Ising model on the square lattice, with J₁, J₂ and J₄

The infinite square lattice consists of the integer points (x, y), with metric R² = x² + y². Each site has a spin σ = ±1, and H = Σ J σᵢσⱼ, counting each pair once, with couplings labelled by symmetry class.

class | R² | example | pairs per site
1 | 1 | (0,0) to (1,0) | 2
2 | 2 | (0,0) to (1,1) | 2
4 | 5 | (0,0) to (2,1) | 4

Bound the ground-state energy per site, E₀, for (J₁, J₂, J₄) = (3, 1, −1), (−2, 1, 1) and (3, 3, −1).

With spatial averages C = ⟨σᵢσⱼ⟩, the energy per site is E = 2J₁C₁ + 2J₂C₂ + 4J₄C₄. An inequality that holds in every state of a small cluster can be averaged over all the cluster's symmetry images. That makes it a linear constraint on these moments in any configuration, periodic or not. Below, a, b, c, … are the values on a cluster's sites, in order, and brackets give the classes of their pairs. Each step adds a constraint that the last optimum violates, and minimizes E again. The steps were picked from a wider search, with the final certificate known.

For (3, 1, −1), E = 6C₁ + 2C₂ − 4C₄. Term by term, E ≥ −12 at the moments (C₁, C₂, C₄) = (−1, −1, 1).
On the triangle a (0,0), b (2,1), c (1,2) [bc in class 2; ab, ac in 4], ⟨(b+c−a)²⟩ = 3 + 2C₂ − 4C₄ ≥ 1, as the sum is odd, so L₁ = 1 + C₂ − 2C₄ ≥ 0. It was −2 at the last optimum; now linear programming gives E ≥ −8 at (−1, −1, 0).
On the right triangle a (0,0), b (1,0), c (0,1) [ab, ac in 1; bc in 2], (a+b+c)² ≥ 1 gives L₂ = 1 + 2C₁ + C₂ ≥ 0. It was −2, but (−1, 1, 1) still reaches −8.
On (0,0), (1,0), (2,1) [ab in 1; bc in 2; ac in 4], (a+b−c)² ≥ 1 gives L₃ = 1 + C₁ − C₂ − C₄ ≥ 0. It was −2; now E ≥ −5 at (−1/2, 0, 1/2).
The certificate is E + 5 = (5/4)L₁ + (9/4)L₂ + (3/2)L₃, in which no term is negative. From above, a search of periodic cells suggests σ = −1 only where 2x + y ≡ 0, 1 mod 4 (4-site cell). Per cell 6 of 8, 4 of 8 and 4 of 16 pairs are antiparallel, which matches the optimum, so E₀ = −5.
Relative to the ordering energy (a uniformly random configuration’s energy minus this one’s), 5, the gap went 140%, 60%, 60%, 0, and dropping one constraint reopens it to 33% (L₁), 60% (L₂) or 60% (L₃). For general couplings the multipliers are (2J₂ − J₁ − 6J₄)/4 on L₁, (3J₁ + 2J₂ + 2J₄)/4 on L₂ and (J₁ − 2J₂ − 2J₄)/2 on L₃. Varying J₂ alone, the proof holds for −3/2 ≤ J₂ ≤ 5/2. Below −3/2 the structure is beaten by σ = −1 only where x + y ≡ 0 mod 2 (2-site √2×√2 cell), with moments (−1, 1, −1). Above 5/2 it is beaten by σ = −1 only where y ≡ 0 mod 2 (2-site cell), with moments (0, −1, 0).

For (−2, 1, 1), E = −4C₁ + 2C₂ + 4C₄. With L₁ to L₃, E ≥ −10 at (1, −1, −1).
On the sites of L₂, (b+c−a)² ≥ 1 gives L₄ = 1 − 2C₁ + C₂ ≥ 0. It was −2; now E ≥ −6 at (1, 1, −1).
On the sites of L₃, (a−b+c)² ≥ 1 gives L₅ = 1 − C₁ − C₂ + C₄ ≥ 0. It was −2, but (1/3, −1/3, −1) still reaches −6.
On the sites of L₁, (a+b+c)² ≥ 1 gives L₆ = 1 + C₂ + 2C₄ ≥ 0. It was −4/3; now E ≥ −4 at (1/2, 0, −1/2).
The certificate is E + 4 = (3/2)L₄ + L₅ + (3/2)L₆. Take σ = −1 only where y ≡ 0, 1 mod 4 (4-site cell). Per cell 2 of 8, 4 of 8 and 12 of 16 pairs are antiparallel, which matches the optimum, so E₀ = −4.
Relative to the ordering energy, 4, the gap went 150%, 50%, 50%, 0, and dropping one constraint reopens it to 50% (L₄), 50% (L₅) or 50% (L₆). As C₁ = 1/2 − (3/8)L₄ − (1/4)L₅ + (1/8)L₆, any configuration within ε of E₀ has 1/2 − (1/4)ε ≤ C₁ ≤ 1/2 + (1/12)ε.

For (3, 3, −1), E = 6C₁ + 6C₂ − 4C₄. With L₁ to L₆, E ≥ −6 at (0, −1, 0).
The certificate is E + 6 = 2L₁ + 3L₂ + (1 + C₂). Take σ = −1 only where y ≡ 0 mod 2 (2-site cell). Per cell 2 of 4, 4 of 4 and 4 of 8 pairs are antiparallel, which matches the optimum, so E₀ = −6.
Relative to the ordering energy, 6, dropping one constraint reopens the gap to 67% (L₁) or 100% (L₂). The simpler choice of σ = +1 everywhere has moments (1, 1, 1), so the certificate's nonzero terms are L₂ = 4 and 1 + C₂ = 2, and it lies 3·4 + 2 = 14 above the lower bound.

The searches whose results were kept took 0.5 s.